TM gap above band 2 of a rectangular photonic crystal of round rods, with plane group pm

Light in the plane of an infinite crystal obeys −∇²E = (2πν)² εE, for the field perpendicular to the plane, where ν is 1 over the vacuum wavelength. The cell is spanned by perpendicular vectors of lengths 1 and 1.5. With centres in fractional coordinates, ε = 12 in a disc of radius 0.18 centred at (0, 0); ε = 12 in a disc of radius 0.09 centred at (1/2, 3/4); and ε = 1 elsewhere. Bound max ν₂(k) and min ν₃(k) over the Brillouin zone.

Bounds, including that on |k|, are rounded outwards (lower ones down, upper ones up). So are the percentages that bound gap/midgap, which come from the printed bounds on ν.

Wave vectors are listed in the reciprocal basis, so exp(2πi G·r) is periodic for integers G = (h, j), and |G|² = h² + (4/9)j². The discs fill f = π×0.18²/1.5 ≈ 0.06786 and π×0.09²/1.5 ≈ 0.01696 of the cell. So ε has mean 1.933 and Fourier coefficients 11 × Σ f F S, where F = 2J₁(x)/x at x = 2π|G| × radius, and S is the mean of exp(−2πi G·r) over the centres. These are the first few, with each entry calculated from unrounded values:

G | G² | x | F | S | coefficient
(0, 1) | 4/9 | 0.75, 0.38 | 0.931, 0.982 | 1, i | 0.695 + 0.183i
(1, 0) | 1 | 1.13, 0.57 | 0.848, 0.961 | 1, −1 | 0.454
(1, 1) | 13/9 | 1.36, 0.68 | 0.786, 0.943 | 1, −i | 0.587 − 0.176i
(0, 2) | 16/9 | 1.51, 0.75 | 0.741, 0.931 | 1, −1 | 0.380
(1, 2) | 25/9 | 1.88, 0.94 | 0.617, 0.893 | 1, 1 | 0.627
(2, 0) | 4 | 2.26, 1.13 | 0.483, 0.848 | 1, 1 | 0.519
(0, 3) | 4 | 2.26, 1.13 | 0.483, 0.848 | 1, −i | 0.361 − 0.158i

Write [g] for a function's matrix in the kept plane waves. Ritz's method, with [ε], gives upper bounds. By Cauchy–Schwarz, multiplication by a positive g is at least the operator that is [1/g]⁻¹ on those waves and 0 on the rest. Apply that to g = c − ε, with a constant c > 12. The omitted waves then decouple and see ε = c. So replacing [ε] by c − [1/g]⁻¹ gives lower bounds, so long as each omitted wave has |k + G|² ≥ cν².

For example, at k = (0, 1/2) keep the two waves with |k + G|² = 1/9, the next having 1. The better standing wave puts 0.0848 + 0.0653 of its square in the discs, so ν₁² ≤ (1/9)/(0.1501×12 + 0.8499×1), or ν₁ ≤ 0.205. For ν = 0.18, c ≈ 30.86, and the replacement's larger eigenvalue is c − 1/(0.1501×0.053022 + 0.8499×0.033490) ≈ 3.404, at most |k|²/ν² ≈ 3.429. So ν₁ ≥ 0.18 there.

Symmetry and time reversal leave 1/4 of the zone, a quadrilateral with corners Γ = (0, 0), Y = (0, 1/2), X = (1/2, 0) and S = (1/2, 1/2). There |k| ≤ 0.60093, so c = (least omitted |G| − 0.60093)²/0.61², rounded down, serves up to ν = 0.61. Where a coarse search puts the edges:

waves | next G² | c | ν₂ at S | ν₃ at (3/8, 1/2) | time
15 | 4 | 5.26 | ≤ 0.427, no lower bound | ≤ 0.516, no lower bound | 5 ms
47 | 97/9 | 19.3 | [0.370, 0.411] | [0.472, 0.497] | 15 ms
133 | 256/9 | 60.1 | [0.4020, 0.4063] | [0.4901, 0.4931] | 87 ms
349 | 676/9 | 174 | [0.40496, 0.40596] | [0.49209, 0.49265] | 1.0 s

With 349 waves, the symmetry points and corners have:

k | vacuum ν² | ν₂ | ν₃
Γ | 0, 4/9 (×2) | [0.393, 0.394] | [0.504, 0.506]
Y | 1/9 (×2), 1 (×2) | [0.293, 0.294] | [0.521, 0.523]
X | 1/4 (×2), 25/36 (×4) | [0.377, 0.379] | [0.572, 0.574]
S | 13/36 (×4) | [0.404, 0.406] | [0.528, 0.529]

The quadratic form is convex in k. So on a triangle, the top Ritz value in the centre's two lowest states is greatest at a corner, and bounds ν₂ from above. Five triangles give ν₂ ≤ 0.4532:

corners | its ν there
Γ, Y, (1/4, 1/4) | 0.4316, 0.3176, 0.3911
Γ, X, (1/4, 1/4) | 0.4287, 0.4500, 0.3940
(1/4, 1/4), Y, (1/4, 1/2) | 0.4013, 0.2990, 0.3594
(1/4, 1/4), (1/4, 1/2), S | 0.3883, 0.3699, 0.4532
(1/4, 1/4), X, S | 0.4217, 0.3971, 0.4354

For ν₃, take the lower-bound form, replace it by its tangent in k at the centre, and add a large penalty, of rank two, on its own two lowest states there. The least eigenvalue is then at most ν₃², and concave in k, so it's least at a corner. Five triangles give ν₃ ≥ 0.4595:

corners | its ν there
Γ, Y, (1/4, 1/4) | 0.4618, 0.4920, 0.4895
Γ, X, (1/4, 1/4) | 0.4595, 0.5178, 0.4934
(1/4, 1/4), Y, (1/4, 1/2) | 0.4876, 0.5048, 0.4885
(1/4, 1/4), (1/4, 1/2), S | 0.4906, 0.4787, 0.4758
(1/4, 1/4), X, S | 0.4666, 0.5568, 0.4907

Now bisect the worst cell repeatedly, each half keeping its parent's bound if that is better.

triangles | max ν₂ ≤ | min ν₃ ≥ | gap/midgap ≥ | time
2 + 2 | 0.5045 | 0.3747 | not proved | 0.99 s
5 + 5 | 0.4532 | 0.4595 | 1.3% | 3.1 s
20 + 20 | 0.4114 | 0.4848 | 16.3% | 13 s
80 + 80 | 0.4060 | 0.4890 | 18.5% | 55 s

So 0.4060 < ν < 0.4890 has no TM mode. Conversely ν₂ ≥ 0.40496 at S and ν₃ ≤ 0.4897 at (21/64, 1/2), which encloses both edges and limits the ratio to 19.0%. Before rounding, the cutoff's uncertainty in those two levels makes up nearly all of the enclosures' combined width. Those two Ritz states hold 67% and 45% of their electric energy where ε = 12.

TE modes fill this gap: band 2 runs from below 0.325 at Y to above 0.555 at Γ.

With 147 waves and other sizes:

radius | max ν₂ | min ν₃
0.165, 0.075 | [0.436, 0.445] | [0.507, 0.512]
0.175, 0.085 | [0.412, 0.419] | [0.492, 0.498]
0.185, 0.095 | [0.389, 0.395] | [0.478, 0.483]
0.195, 0.105 | [0.372, 0.377] | [0.464, 0.469]

Raising ε anywhere lowers every frequency, so 0.445 < ν < 0.464 stays free of TM modes even if each radius errs independently by up to 0.015.